Casimir bounds for Fe₁₁ as an 11-site fragment of the square lattice

Sites 1, 5…9 are Fe³⁺ (s = 5/2); sites 2, 3, 4, 10, 11 are Fe²⁺ (s = 2). H = Σ J Sᵢ·Sⱼ over 14 bonds (model values, cm⁻¹):
J = 60 on 5–6, 6–7, 7–8
J = 20 on 1–2, 1–4, 2–5, 3–6, 4–5, 4–9, 5–10, 6–11, 9–10
J = −2 on 2–3, 10–11
Bound E₀, the lowest of its 1.5×10⁸ energies, by splitting H into solvable pieces.

Bounds, including those in the coupled state's steps, are rounded outwards (lower ones down, upper ones up). Gaps, the slack and its shares come from the printed numbers.

If H is a sum of pieces, E₀ is at least the sum of their lowest eigenvalues. S(A) sums the spins on the sites A, so S(A)² = Σ s(s+1) + 2Σ Sᵢ·Sⱼ. Two such spins of sizes a and b, coupled to c (written a ⊗ b → c), have S(A)·S(B) = [c(c+1) − a(a+1) − b(b+1)]/2. Images are under (1 9)(2 10)(3 11).

Minimizing each bond, E₀ ≥ −9×20×2×(5/2 + 1) − 2×2×2×2 − 3×60×(5/2)×(5/2 + 1) = −2851. That would need S₆·S(3,5,7,11) = −2×7 − 2×8.75 = −31.5, below its minimum −25.

A star is a site with some of its neighbours. A linear program shares the couplings among stars:
  20 S₅·S(2,4,6,10) ≥ −20×(5/2)×(17/2 + 1) = −475
  20 S₁·S(2,4) ≥ −20×(5/2)×(4 + 1) = −250; likewise S₉·S(4,10)
  20 S₆·S(3,5) ≥ −20×(5/2)×(9/2 + 1) = −275; likewise S₆·S(5,11)
  60 S₇·S(6,8) ≥ −60×(5/2)×(5 + 1) = −900
  −2 S₂·S₃ ≥ −2×2×2 = −8; likewise S₁₀·S₁₁
Pairs in several pieces get their full J: 3×20 = 60 on 5–6 (and pairs equivalent by symmetry). So E₀ ≥ −475 − 2×250 − 2×275 − 900 − 2×8 = −2441. Bicliques such as S(1,5)·S(2,4) gain nothing.

S(A)², S(B)² and S(A)·S(B) commute, so mixed pieces are solvable too, bonded or not:
  20 S₅·S(2,4,6,10) + S(2,4,6,10)² is least at 5/2 ⊗ 17/2 → 6: 20×(−23.75) + 80.75 = −394.25
  18 S₆·S(3,5,7,11) ≥ −18×(5/2)×(9 + 1) = −450
  20 S₁·S(2,4) − S(2,4)² is least at 5/2 ⊗ 4 → 3/2: 20×(−12.5) − 20 = −270 [2 images]
  −2 S₂·S(3,6) + S(3,6)² is least at 2 ⊗ 3/2 → 7/2: −2×3 + 3.75 = −2.25 [2 images]
  42 S₇·S(6,8) ≥ −42×(5/2)×(5 + 1) = −630
  −2 S₂·S₁₀ ≥ −2×2×2 = −8
  −2 S₄·S₆ ≥ −2×2×(5/2) = −10
  22 S₅·S₆ ≥ −22×(5/2)×(5/2 + 1) = −192.5
  18 S₇·S₈ ≥ −18×(5/2)×(5/2 + 1) = −157.5
Pairs in several pieces get their full J: 2 − 2 = 0 on 2–4, 2–6, 2–10, 4–6; 18 + 2 = 20 on 3–6; 22 + 20 + 18 = 60 on 5–6; 42 + 18 = 60 on 6–7, 7–8 (and pairs equivalent by symmetry). Subtract the squares' s(s+1) terms, 3×8.75 + 1×6 = 32.25. So E₀ ≥ −394.25 − 450 − 2×270 − 2×2.25 − 630 − 8 − 10 − 192.5 − 157.5 − 32.25 = −2419.

Any state's mean energy bounds E₀ from above. A collinear state with 2, 4, 6, 8, 10 down frustrates 2–3, 10–11 and gives −3×375 − 9×100 + 2×8 = −2009. In a coupled state Sᵢ acts as gᵢS(A) (projection theorem), with g = 1 at first. Joining A to B adds the energy K times the product S(A)·S(B), where K = Σ J gᵢgⱼ over the bonds between them:
  Align S(1,9) to 5: g = 1/2.
  Align S(2,4,10) to 6: g = 1/3.
  Align S(3,7,11) to 13/2: g = 4/13 for s = 2 and 5/13 for s = 5/2.
  S(3,7,11) with S₈, 13/2 ⊗ 5/2 → 4: product (20 − 48.75 − 8.75)/2 = −18.75, K = 60×(5/13) = 300/13, energy −5625/13; g scales by (48.75 − 18.75)/20 = 3/2 and −1/2.
  S(3,7,8,11) with S₅, 4 ⊗ 5/2 → 13/2: product (48.75 − 20 − 8.75)/2 = 10, K = 0, energy 0; g scales by (20 + 10)/48.75 = 8/13 and 5/13.
  S(3,5,7,8,11) with S₆, 13/2 ⊗ 5/2 → 4: product (20 − 48.75 − 8.75)/2 = −18.75, K = 2×20×(48/169) + 60×(5/13) + 60×(60/169) = 9420/169, energy < −1045.11; g scales by (48.75 − 18.75)/20 = 3/2 and −1/2.
  S(1,9) with S(3,5,6,7,8,11), 5 ⊗ 4 → 9: product (90 − 30 − 20)/2 = 20, K = 0, energy 0; g scales by (30 + 20)/90 = 5/9 and 4/9.
  S(1,3,5…9,11) with S(2,4,10), 9 ⊗ 6 → 3: product (12 − 90 − 42)/2 = −60, K = 4×20×(5/18)×(1/3) − 2×2×(32/169)×(1/3) + 3×20×(10/39)×(1/3) > 12.2831, energy < −736.98.
So E₀ ≤ −5625/13 − 1045.11 − 736.98 < −2214.7, with S = 3.

method | certified E₀ | relative gap to −2279.2
14 bonds | ≥ −2851.0 | 25%
+ 39 stars | ≥ −2441.0 | 7.1%
+ 4 bicliques | ≥ −2441.0 | 7.1%
11 pieces as above | ≥ −2419.0 | 6.1%
best mixed pieces found on pairs, ≤ 6 connected sites, stars or bicliques (0.6 s) | ≥ −2417.2 | 6.1%
SDP, ⟨O†O⟩ ≥ 0 for O linear in the spins (34 moments, <0.1 s) | ≥ −2855.3 | 25%
SDP, O quadratic (860 moments, 0.7 s) | ≥ −2283.7 | 0.20%
collinear | ≤ −2009.0 | 12%
coupled | ≤ −2214.7 | 2.8%
matrix-product state (80 multiplets kept, S = 3, 2 s) | ≤ −2279.2 | 0

Uncertified ⟨Sᵢ·Sⱼ⟩, averaged over images, in the matrix-product state (coupled state in brackets): −6.16 (−5.56) on 1–2, −5.67 (−5.56) on 1–4, −3.67 (−3.79) on 2–3, −5.22 (−5.13) on 2–5, −5.17 (−5.33) on 3–6, −5.12 (−5.13) on 4–5, −7.07 (−7.21) on 5–6, −6.82 (−6.66) on 6–7, −7.82 (−7.21) on 7–8. The last split's slack, −2279.2 + 2419 = 139.8, divides among its pieces by how far their means in that state (from unrounded correlations) exceed their minima:
piece | mean | minimum | share with images
22 S₅·S₆ | −155.5 | −192.5 | 26%
20 S₁·S(2,4) − S(2,4)² | −256.3 | −270 | 20%
20 S₅·S(2,4,6,10) + S(2,4,6,10)² | −376.7 | −394.25 | 13%
18 S₇·S₈ | −141 | −157.5 | 12%
42 S₇·S(6,8) | −615 | −630 | 11%
18 S₆·S(3,5,7,11) | −436 | −450 | 10%
−2 S₂·S(3,6) + S(3,6)² | 2.9 | −2.25 | 7%
−2 S₄·S₆ | −8.7 | −10 | 1%
−2 S₂·S₁₀ | −7.31 | −8 | <0.5%